How small can Lu²⁷⁺ be?

Lu²⁷⁺ (ruthenium-like lutetium) has 44 electrons and a fixed nucleus, with H = Σᵢ(−½∇ᵢ² − 71/rᵢ) + W (continuum, nonrelativistic, atomic units), where W sums 1/rᵢⱼ over 946 pairs. What do bounds on energies prove about ⟨Σrᵢ⟩, ⟨Σrᵢ²⟩ and ⟨Σ1/rᵢ²⟩ in an exact ground state, of energy E?

Bounds are rounded outwards (lower ones down, upper ones up), as are the two percentages that pin ⟨Σ1/rᵢ²⟩. The gap and percentages come from the printed numbers.

The Hartree–Fock determinant [Kr] 4d⁸ ³F gives E ≤ −13513. So for an observable A and any number t, a lower bound L on H + tA gives, in the ground state, t⟨A⟩ ≥ L − E ≥ L + 13513. Smearing the 44 electrons to Gaussians of width s lowers their repulsion, and their difference from a screening charge (charges q shaped like exp(−r²/a²)) has a positive Coulomb energy. Dropping that square gives Onsager's inequality W ≥ Σᵢu(rᵢ) − D, with u(r) = maxₛ[Σq erf(r/√(a² + s²))/r − 1/(√(2π)s)] and D = ΣΣqq′/√(π(a² + a′²)). That leaves independent electrons, whose lowest levels we add up. At t = 0, (q, a) = (1.6, 0.02), (5.8, 0.058), (16.3, 0.15), (20.2, 0.4) gives D ≤ 3712.34 (the unrounded sum of self-energies near 51.1, 231, 707, 407 and cross terms near 171, 194, 91.1, 663, 327, 870). At a few radii, with one term for each Gaussian and the smeared electron's self-energy last, adding the terms as rounded:

r | best s | u(r) | screened charge 71 − ru
0.01 | 0.014 | 70 + 109 + 122 + 57 − 28 = 330 | 67.7
0.02 | 0.016 | 58 + 105 + 121 + 57 − 25 = 316 | 64.7
0.05 | 0.026 | 31.0 + 85.2 + 116.6 + 56.6 − 15.3 = 274.1 | 57.3
0.1 | 0.040 | 16.0 + 55.4 + 103.9 + 55.6 − 10.0 = 220.9 | 48.9
0.2 | 0.068 | 8.0 + 29.0 + 74.5 + 51.9 − 5.9 = 157.5 | 39.5
0.5 | 0.17 | 3.20 + 11.60 + 32.54 + 36.21 − 2.35 = 81.20 | 30.4
1 | 0.39 | 1.60 + 5.80 + 16.29 + 19.97 − 1.02 = 42.64 | 28.4

Lower bounds on the filled levels of −½∇² − 71/r + u are 1s² −2206.59, 2s² −393.04, 2p⁶ −378.92, 3s² −117.18, 3p⁶ −110.53, 3d¹⁰ −97.84, 4s² −47.99, 4p⁶ −45.11, 4d⁸ −39.83, so E ≥ −10034.00 − 3712.34 ≥ −13747. That gap, 234 or 1.7% of the upper bound's size, gets divided by t, so t can't be small, while a large t distorts the atom.

The virial theorem puts the kinetic energy at T ≤ 13747. Hardy's inequality gives ⟨Σ1/rᵢ²⟩ ≤ 8T ≤ 109976. Filling oscillator shells, 2 × 1.5 + 6 × 2.5 + 12 × 3.5 + 20 × 4.5 + 4 × 5.5 = 172, gives ⟨Σrᵢ²⟩ ≥ 172²/2T ≥ 1.07. Filling hydrogenic ones gives ⟨Σ1/rᵢ⟩ ≤ 2√((2/2 + 8/8 + 18/18 + 16/32)T) ≤ 439, so ⟨Σrᵢ⟩ ≥ 44²/439 ≥ 4.4. Adding tA to the one-electron potential, and refitting the screening, gives, around the best t:

A | t | L | ⟨A⟩
Σ1/rᵢ² | −0.015 | −14170 | ≤ 43800
Σ1/rᵢ² | −0.03 | −14658 | ≤ 38167
Σ1/rᵢ² | −0.07 | −16508 | ≤ 42786
Σ1/rᵢ² | 0.03 | −13044 | ≥ 15633
Σ1/rᵢ² | 0.07 | −12305 | ≥ 17257
Σ1/rᵢ² | 0.15 | −11221 | ≥ 15280
Σrᵢ | 100 | −12663 | ≥ 8.5
Σrᵢ | 200 | −11682 | ≥ 9.1
Σrᵢ | 500 | −9190 | ≥ 8.6
Σrᵢ² | 150 | −13171 | ≥ 2.28
Σrᵢ² | 300 | −12722 | ≥ 2.63
Σrᵢ² | 700 | −11852 | ≥ 2.37

With the term 300r², (q, a) = (1.6, 0.02), (6, 0.057), (17.6, 0.16), (18.9, 0.29) gives D ≤ 4328.30 and, per electron, the lower bounds 1s² −2183.21, 2s² −369.95, 2p⁶ −356.00, 3s² −86.27, 3p⁶ −80.46, 3d¹⁰ −70.00, 4s² 10.75, 4p⁶ 12.43, 4f⁸ 13.60, so H + tA ≥ −8392.74 − 4328.30 ≥ −12722. Hence ⟨Σrᵢ²⟩ ≥ (−12722 + 13513)/300 ≥ 2.63. Compared with t = 0, this filling has 8 more in 4f, with 8 fewer in 4d.

With the term 200r, (q, a) = (1.5, 0.02), (5.4, 0.054), (14.4, 0.13), (22.6, 0.29) gives D ≤ 4320.53 and, per electron, the lower bounds 1s² −2174.70, 2s² −353.05, 2p⁶ −340.43, 3s² −60.39, 3p⁶ −55.30, 3d¹⁰ −46.37, 4s² 38.22, 4p⁶ 39.92, 4d⁸ 42.13, so H + tA ≥ −7361.36 − 4320.53 ≥ −11682. Hence ⟨Σrᵢ⟩ ≥ (−11682 + 13513)/200 ≥ 9.1.

The term −0.03/r² lowers the effective l of s states to √(¼ − 0.06) − ½ = −0.064. Then (q, a) = (1.7, 0.019), (5.8, 0.057), (16.5, 0.15), (20, 0.4) gives D ≤ 3778.02 and, per electron, the lower bounds 1s² −2553.06, 2s² −427.91, 2p⁶ −387.34, 3s² −124.49, 3p⁶ −111.99, 3d¹⁰ −98.17, 4s² −50.03, 4p⁶ −45.44, 4d⁸ −39.83, so H + tA ≥ −10879.94 − 3778.02 ≥ −14658. Hence ⟨Σ1/rᵢ²⟩ ≤ (−14658 + 13513)/(−0.03) ≤ 38167.

For comparison, per electron in the determinant's (not canonical) orbitals:

subshell | ⟨1/r²⟩ | ⟨r⟩ | ⟨r²⟩
1s | 9953 | 0.0213 | 0.000609
2s | 1101 | 0.0903 | 0.00956
2p | 368 | 0.0765 | 0.00708
3s | 247 | 0.229 | 0.0596
3p | 82.3 | 0.219 | 0.0552
3d | 47.3 | 0.193 | 0.0432
4s | 71.0 | 0.477 | 0.255
4p | 23.6 | 0.479 | 0.258
4d | 13.1 | 0.476 | 0.258
sum over all 44 | 26165 | 12.0 | 5.07

So ⟨Σ1/rᵢ²⟩, of which 1s supplies 76%, is pinned between 65% and 146% of the determinant's value. The bound on ⟨Σrᵢ⟩ reaches 76% (from T alone, 37%), and that on ⟨Σrᵢ²⟩, of which 4d supplies 41%, reaches 52% (from T alone, 21%). Neither gets an upper bound, since for t < 0 the energy is unbounded below.